Lowest level of a dodecomino with repulsive and attractive walls

A · B C D
E F G · ·
H I J · ·
K L · · ·

In the union of these 12 unit squares, a particle has the energy ∫|∇ψ|² + ∮αψ², so that ∂ψ/∂n + αψ = 0 on the boundary. Here α = −2 along the bottom of KL; and α = 5 on every other wall. Bound the lowest eigenvalue λ, in the continuum, and decide its sign. Where is the coarse lower bound's slack?

Bounds are rounded outwards (lower ones down, upper ones up). Gaps come from the printed numbers.

A constant ψ gives λ ≤ (5×18 − 2×2)/12 = 43/6. Along a straight run of squares, the energy per unit probability is at least the lowest level of an interval with the same length and end coefficients.

direction | runs | length | α at the ends | level ≥
along x | A | 1 | 5, 5 | 5.2187
along x | BCD, EFG, HIJ | 3 | 5, 5 | 0.8560
along x | KL | 2 | 5, 5 | 1.7261
along y | AEHK | 4 | −2, 5 | −4.0000
along y | BGJ | 3 | 5, 5 | 0.8560
along y | C, D | 1 | 5, 5 | 5.2187
along y | FIL | 3 | −2, 5 | −4.0000

No square's two runs are cheaper than E's, so slicing gives λ ≥ −3.144.

From above, try a piecewise bilinear ψ with these corner values:

 0  0  0  0  0  0
 0  0  0  0  0  0
 0  0  0  0  ·  ·
 1  2  1  0  ·  ·
 5 20  5  ·  ·  ·

Summed over A to L, ∫|∇ψ|² = (0 + 0 + 0 + 0 + 0 + 0 + 0 + 16 + 16 + 4 + 1306 + 1306)/6 = 1324/3 and ∫ψ² = (0 + 0 + 0 + 0 + 0 + 0 + 0 + 28 + 28 + 4 + 2368 + 2368)/36 = 1199/9. The integral of ψ² is 350 where α = −2 and 64/3 where α = 5. So λ ≤ −1368/1199 ≤ −1.140.

Hersch's method gives each shared edge its own number p, and adds p∫ψ² over that edge to the energy on one side and −p∫ψ² on the other, which changes nothing in total. Each square then separates into intervals with these Robin coefficients at their ends (α at walls), and λ is at least the lowest square's level. The table gives each interval's two coefficients and its ground state, with rounded constants and coordinates measured within the square, and adds up the exact levels, each rounded down.

square | x ends: ground state | y ends: ground state | level ≥
A | (5, 5): sin(2.28x + 0.43) | (−2.744, 5): sinh(2.74(1−y) + 0.61) | 5.2187 − 7.4928 = −2.2741
B | (5, 2.738): sin(2.09x + 0.40) | (−2.589, 5): sinh(2.58(1−y) + 0.57) | 4.3791 − 6.6539 = −2.2748
C | (−2.738, 2.744): sinh(2.74(1−x) + 3.4) | (5, 5): sin(2.28y + 0.43) | −7.4966 + 5.2187 = −2.2779
D | (−2.744, 5): sinh(2.74(1−x) + 0.61) | (5, 5): sin(2.28y + 0.43) | −7.4928 + 5.2187 = −2.2741
E | (5, −0.055): sin(1.28x + 0.25) | (−1.989, 2.744): sinh(1.98(1−y) + 0.91) | 1.6322 − 3.9071 = −2.2749
F | (0.055, 0.393): cos(0.638x − 0.086) | (−1.702, 5): sinh(1.64(1−y) + 0.34) | 0.4071 − 2.6834 = −2.2763
G | (−0.393, 5): sin(0.999(1−x) + 0.20) | (−1.827, 2.589): sinh(1.81(1−y) + 0.87) | 0.9975 − 3.2752 = −2.2777
H | (5, 0.003): sin(1.32x + 0.26) | (−2.002, 1.989): cosh(2.00(1−y) + 2.9) | 1.7312 − 4.0090 = −2.2778
I | (−0.003, 2.479): sin(1.14(1−x) + 0.43) | (−1.885, 1.702): cosh(1.89(1−y) + 1.5) | 1.2947 − 3.5703 = −2.2756
J | (−2.479, 5): sinh(2.47(1−x) + 0.54) | (5, 1.827): sin(1.95y + 0.37) | −6.0858 + 3.8073 = −2.2785
K | (5, −0.003): sin(1.31x + 0.26) | (−2, 2.002): sinh(2.00(1−y) + 3.8) | 1.7211 − 3.9999 = −2.2788
L | (0.003, 5): sin(1.32(1−x) + 0.26) | (−2, 1.885): cosh(2.00(1−y) + 1.8) | 1.7312 − 4.0089 = −2.2777

Hence λ ≥ −2.2788, set by K. Subdividing tightens this. Each row below uses the optimal p on its grid for the lower bound, and Rayleigh–Ritz with piecewise biquadratic functions for the upper one. The best trial state's kinetic energy is 5.17. Graded parts grow as 1:3:5:… from both ends.

parts per side | numbers p | functions | lower | upper | gap/kinetic energy | time
1 | 14 | 69 | −2.2782 | −2.2099 | 1.3% | 9 ms
2 equal | 76 | 233 | −2.2769 | −2.2702 | 0.13% | 30 ms
4 graded | 344 | 849 | −2.2762 | −2.2748 | 0.027% | 50 ms
8 graded | 1456 | 3233 | −2.27598 | −2.27581 | 0.0033% | 0.2 s
16 graded | 5984 | 12609 | −2.275924 | −2.275897 | 0.00052% | 0.8 s

The attraction pulls λ below zero, which the bilinear trial state is the first to prove.

With undivided squares, the best p makes all 12 levels equal, and their Lagrange multipliers act as probabilities. On the best trial state the 12 inequalities have a total slack of −2.275897 − (−2.2782) ≈ 0.0023. The shares, uncertified, are:

square | multiplier | trial probability | slack
L | 49.1% | 49.1% | 2.8%
K | 48.9% | 49.0% | 0.2%
I | 1.0% | 1.0% | 41.1%
H | 0.9% | 0.9% | 0.2%
J | 0.1% | <0.1% | 52.9%
F | <0.1% | <0.1% | 1.7%
G | <0.1% | <0.1% | 0.9%
the other five together | <0.1% | <0.1% | 0.2%